Exactly solvable pieces for the spin-1/2 Heisenberg model on a five-coordinated tetragonal net, J = (3/4, 1, 1)

Spins 1/2 sit on an infinite five-coordinated tetragonal net. Its 3D cell has four sites (A1 to A4), and A1(0,0,1) is A1 shifted by (0,0,1) cells. Each cell's ten bonds form three symmetry classes:
class 1, J₁ = 3/4: A1–A1(0,0,1), A2–A2(0,0,1), A3–A3(0,0,1), A4–A4(0,0,1) (making chains)
class 2, J₂ = 1: A1–A4, A2–A3(0,−1,−1) (making dimers)
class 3, J₃ = 1: A1–A2, A1–A3, A2–A4(1,0,−1), A3–A4(1,0,1) (making chains)
H = Σ J Sᵢ·Sⱼ counts each bond once, with ħ = 1. Bound the ground-state energy per site, e.

Decimal bounds are rounded outwards (lower ones down, upper ones up). Gaps and percentages come from the printed numbers.

Let cₖ be the mean of ⟨S·S⟩ over class k. The classes have 1, 1/2 and 1 bonds per site, so e = (3/4)c₁ + (1/2)c₂ + c₃. An operator inequality on a small piece, averaged over its symmetry copies, constrains c₁, c₂ and c₃ in any state. Minimizing e under such constraints gives a lower bound. A piece's sites are numbered as listed, and a sum of spins shares its letter with its quantum number.

Single bonds allow −3/4 ≤ c₁, c₂, c₃ ≤ 1/4, so e ≥ −27/16, with the optimum c = (−3/4, −3/4, −3/4).

Stars.
(a) On the four-arm star {A1, A2, A3, A4, A1(0,0,1)}, K = S₂+S₃+S₄+S₅ and T = S₁+K give S₁·K = (1/2)T(T+1) − (1/2)K(K+1) − 3/8, with minimum −3/2 at (K, T) = (2, 3/2) (next −1 at (1, 1/2), then 0 at (0, 1/2)). Its bonds 1–5 (class 1), 1–4 (class 2) and 1–2, 1–3 (class 3) give c₁ + c₂ + 2c₃ ≥ −3/2, which the last optimum's −3 violates.
(b) On the five-arm star {A1, A2, A3, A4, A1(0,0,1), A1(0,0,−1)}, K = S₂+…+S₆ and T = S₁+K give S₁·K = (1/2)T(T+1) − (1/2)K(K+1) − 3/8, with minimum −7/4 at (K, T) = (5/2, 2) (next −5/4 at (3/2, 1), then −3/4 at (1/2, 0)). Its bonds 1–5, 1–6 (class 1), 1–4 (class 2) and 1–2, 1–3 (class 3) give 2c₁ + c₂ + 2c₃ ≥ −7/4, which the last optimum's −15/4 violates.
By (a) and (b), e = (1/4)(c₁ + c₂ + 2c₃) + (1/4)(2c₁ + c₂ + 2c₃) ≥ −3/8 − 7/16 = −13/16, now at c = (−1/4, −3/4, −1/4).

Complete multipartite pieces.
(c) On the square {A1, A2(0,0,1), A2, A1(0,0,1)} (opposite corners first), K = S₁+S₂, L = S₃+S₄ and T = K+L give K·L = (1/2)T(T+1) − (1/2)L(L+1) − (1/2)K(K+1), with minimum −2 at (K, L, T) = (1, 1, 0) (next −1 at (1, 1, 1)). Its bonds 1–4, 2–3 (class 1) and 1–3, 2–4 (class 3) give 2c₁ + 2c₃ ≥ −2, which the last optimum's −1 satisfies.
They gain nothing, as c = (−1/4, −3/4, −1/4) still satisfies both inequalities kept for these pieces. The other is 2c₁ + 2c₂ ≥ −2, from equal weights on the square {A1, A4(0,0,1), A4, A1(0,0,1)} (opposite corners first).

Trial states give upper bounds.
Put A2, A3 and A4 down and A1 up, reversing with each step along the third axis. Then 4 of 4, 2 of 2 and 4 of 4 bonds are antiparallel, so c = (−1/4, −1/4, −1/4) and e ≤ −9/16 = −0.5625.
On each antiparallel bond, with i up and j down, now apply exp(−2iθ SˣᵢSʸⱼ), and write s = sin θ, u = cos θ. These gates commute, and a partner of spin S shortens a site's mean spin by u^(2S). Summing 2S over a site's partners gives m = 5. With g = uᵐ⁻¹, a gated bond's ⟨S·S⟩ is multiplied by gᵢgⱼ + s(gᵢ + gⱼ):
  c₁ = −(1/4)u⁸ − (1/2)su⁴
  c₂ = −(1/4)u⁸ − (1/2)su⁴
  c₃ = −(1/4)u⁸ − (1/2)su⁴
At s = 0.21, c ≈ (−0.3047, −0.3047, −0.3047) and e ≤ −0.6855.

Each row keeps the pieces above it, except in the last column. Gaps run from the exact fractions above to the −0.6855 of the gated state, relative to its magnitude.
pieces added | inequalities kept for these pieces (the strongest for each left side) | e ≥ | gap | e ≥ from these and single bonds
single bonds | 6 | −1.6875 | 146% | −1.6875
stars | 13 | −0.8125 | 19% | −0.8125
complete multipartite pieces | 2 | −0.8125 | 19% | −1.3125
The last column also rests on:
  for complete multipartite pieces, e = (1/2)c₂ + (1/4)c₃ + (3/8)(2c₁ + 2c₃) ≥ −3/8 − 3/16 − 3/4 = −21/16
Of the inequalities kept in all rows together, eleven aren't printed above, as no bound in the table needs them.

So −0.8125 ≤ e ≤ −0.6855. The gated state leaves slack 0.2812 in (a) and 0.2265 in (b). Multiplied by 1/4 and 1/4, that is 55% and 45% of the gap of 0.1270.

Varying J₃ alone also uses:
  c₂ + 2c₃ ≥ −5/4, from equal weights on the three-arm star {A1, A2, A3, A4}
  2c₁ + c₂ ≥ −5/4, from equal weights on the three-arm star {A1, A4, A1(0,0,1), A1(0,0,−1)}
  c₁ + 2c₃ ≥ −5/4, from equal weights on the three-arm star {A1, A2, A3, A1(0,0,1)}
The bound is then a broken line:
J₃ | optimal c | e ≥
0 to 1 | (−1/4, −3/4, −1/4) | −9/16 − (1/4)J₃
1 to 2 | (−1/4, −1/4, −1/2) | −5/16 − (1/2)J₃